Do 5pσ and 5dσ cross in NaH¹¹⁺?

An electron in ℝ³ has H = −½Δ − 11/r_A − 1/r_B in atomic units, with A and B fixed R apart. In ξ = (r_A+r_B)/R and η = (r_B−r_A)/R, the level 5pσ has axial angular momentum m = 0, 3 nodes in ξ and one node in η, and 5dσ has m = 0, 2 nodes in ξ and 2 nodes in η (the names are those of the united atom). Are their energies E(R) ever equal?

Bounds are rounded outwards (lower ones down, upper ones up). The column "apart by at least" and the percentage come from the printed bounds.

5pσ starts from charge 12's 5p as −72/25 − 1.690R². 4sσ and 5pσ never cross, so at large R they end at −121/32 (n = 4 on A) and −121/50 (n = 5 on A), 5pσ with parabolic numbers n₁ = 3, n₂ = 1. There it is about −121/50 − 1/R + 15/(11R²).
5dσ starts from charge 12's 5d as −72/25 − 0.2414R². 3sσ, 4pσ and 5dσ never cross, so at large R they end at −121/18 (n = 3 on A), −121/32 (n = 4 on A) and −121/50 (n = 5 on A), 5dσ with parabolic numbers n₁ = 2, n₂ = 2. There it is about −121/50 − 1/R.
These series put 5pσ lower at small R and 5dσ lower at large R.

With E = −2p²/R², 2r_Ar_B(H−E) is the sum of X = −∂(ξ²−1)∂ + p²(ξ²−1) − 12Rξ on ξ > 1 and Y = −∂(1−η²)∂ + p²(1−η²) − 10Rη on |η| < 1. 5pσ pairs X's fourth eigenvalue α with Y's second β, and 5dσ the third with the third. As α + β grows with p and vanishes at the level, a level is above a trial energy exactly when its α + β > 0 there. On Laguerre and Legendre series, X and Y are diagonal plus a sum of squares. Dropping the squares beyond a cut gives exact floors under α and β, and zeroing the coefficients beyond it gives ceilings.
At R = 0.25 and p = 0.3015, 5pσ has α ≤ −2.45 and β ≤ 2.44, so α + β ≤ −0.01; 5dσ has α ≥ −6.16 and β ≥ 6.19, so α + β ≥ 0.03. So 5pσ < −2(0.3015/0.25)² < 5dσ.
At R = 0.4 and p = 0.483, 5pσ has α ≥ −2.67 and β ≥ 2.74, so α + β ≥ 0.07; 5dσ has α ≤ −6.56 and β ≤ 6.52, so α + β ≤ −0.04. So 5dσ < −2(0.483/0.4)² < 5pσ.
Hence they cross between 0.25 and 0.4. At 0.4, cuts at N Laguerre and L Legendre terms give:
N | L | 5dσ | 5pσ | apart by at least | time
6 | 4 | [−3.63, −2.91] | [−4.20, −2.89] | overlap | 6 ms
7 | 4 | [−3.34, −2.91] | [−3.82, −2.89] | overlap | 5 ms
8 | 4 | [−3.11, −2.91] | [−3.52, −2.89] | overlap | 5 ms
10 | 4 | [−3.02, −2.91] | [−3.06, −2.89] | overlap | 6 ms
12 | 4 | [−3.016, −2.919] | [−2.907, −2.891] | 0.012 | 6 ms
12 | 6 | [−2.9283, −2.9282] | [−2.8926, −2.8925] | 0.0356 | 5 ms

Bisecting [0.25, 0.4], with cuts that enclose each level to 1/30 of their difference before rounding:
R | 5pσ | 5dσ | lower | N, L (each the larger of the two levels')
0.3 | [−2.9110, −2.9108] | [−2.9060, −2.9059] | 5pσ | 14, 6
0.35 | [−2.904, −2.902] | [−2.917, −2.916] | 5dσ | 13, 6
0.32 | [−2.9081, −2.9080] | [−2.9100, −2.9098] | 5dσ | 14, 6
0.31 | [−2.9096, −2.9095] | [−2.9079, −2.9078] | 5pσ | 14, 6
0.315 | [−2.908797, −2.908795] | [−2.908879, −2.908878] | 5dσ | 14, 7
0.312 | [−2.90924, −2.90923] | [−2.90829, −2.90827] | 5pσ | 14, 6
0.314 | [−2.90895, −2.90894] | [−2.90868, −2.90867] | 5pσ | 14, 7
A crossing lies in [0.314, 0.315], a range of 0.32%. The product RE falls as R grows, by the virial theorem, so the energy there is between 0.315×(−2.9088)/0.314 ≥ −2.919 and 0.314×(−2.9089)/0.315 ≤ −2.899, using long cuts for 5pσ's floor at 0.315 and its ceiling at 0.314.

There, uncertified, 5pσ has kinetic energy 2.86, ⟨ξ⟩ = 4.65 and ⟨η⟩ = −0.16 in its eigenfunctions of X and Y, and 5dσ has 2.97, 6.24 and −0.16, so the slopes differ by 0.11/0.314 ≈ 0.35. Both have m = 0, yet the non-crossing rule fails, because α is a further conserved quantity: about −2.59 for 5pσ and −6.32 for 5dσ.

Since RE falls, on a stretch [x, y] the difference 5pσ − 5dσ is at least (y × 5pσ's floor at y − x × 5dσ's ceiling at x)/y:
on [0.764, 0.8], (0.764×2.98 − 0.8×2.82)/0.8 ≥ 0.0259;
on [0.73, 0.764], (0.73×2.98 − 0.764×2.82)/0.764 ≥ 0.0273;
on [0.699, 0.73], (0.699×2.98 − 0.73×2.83)/0.73 ≥ 0.0234;
on [0.671, 0.699], (0.671×2.98 − 0.699×2.83)/0.699 ≥ 0.0306;
on [0.645, 0.671], (0.645×2.97 − 0.671×2.84)/0.671 ≥ 0.0149;
on [0.622, 0.645], (0.622×2.97 − 0.645×2.84)/0.645 ≥ 0.0240;
on [0.601, 0.622], (0.601×2.97 − 0.622×2.85)/0.622 ≥ 0.0197;
on [0.4, 0.4033], (0.4×2.928 − 0.4033×2.892)/0.4033 ≥ 0.0120.
With 21 more such stretches, not shown, that excludes a crossing from 0.4 to 0.8.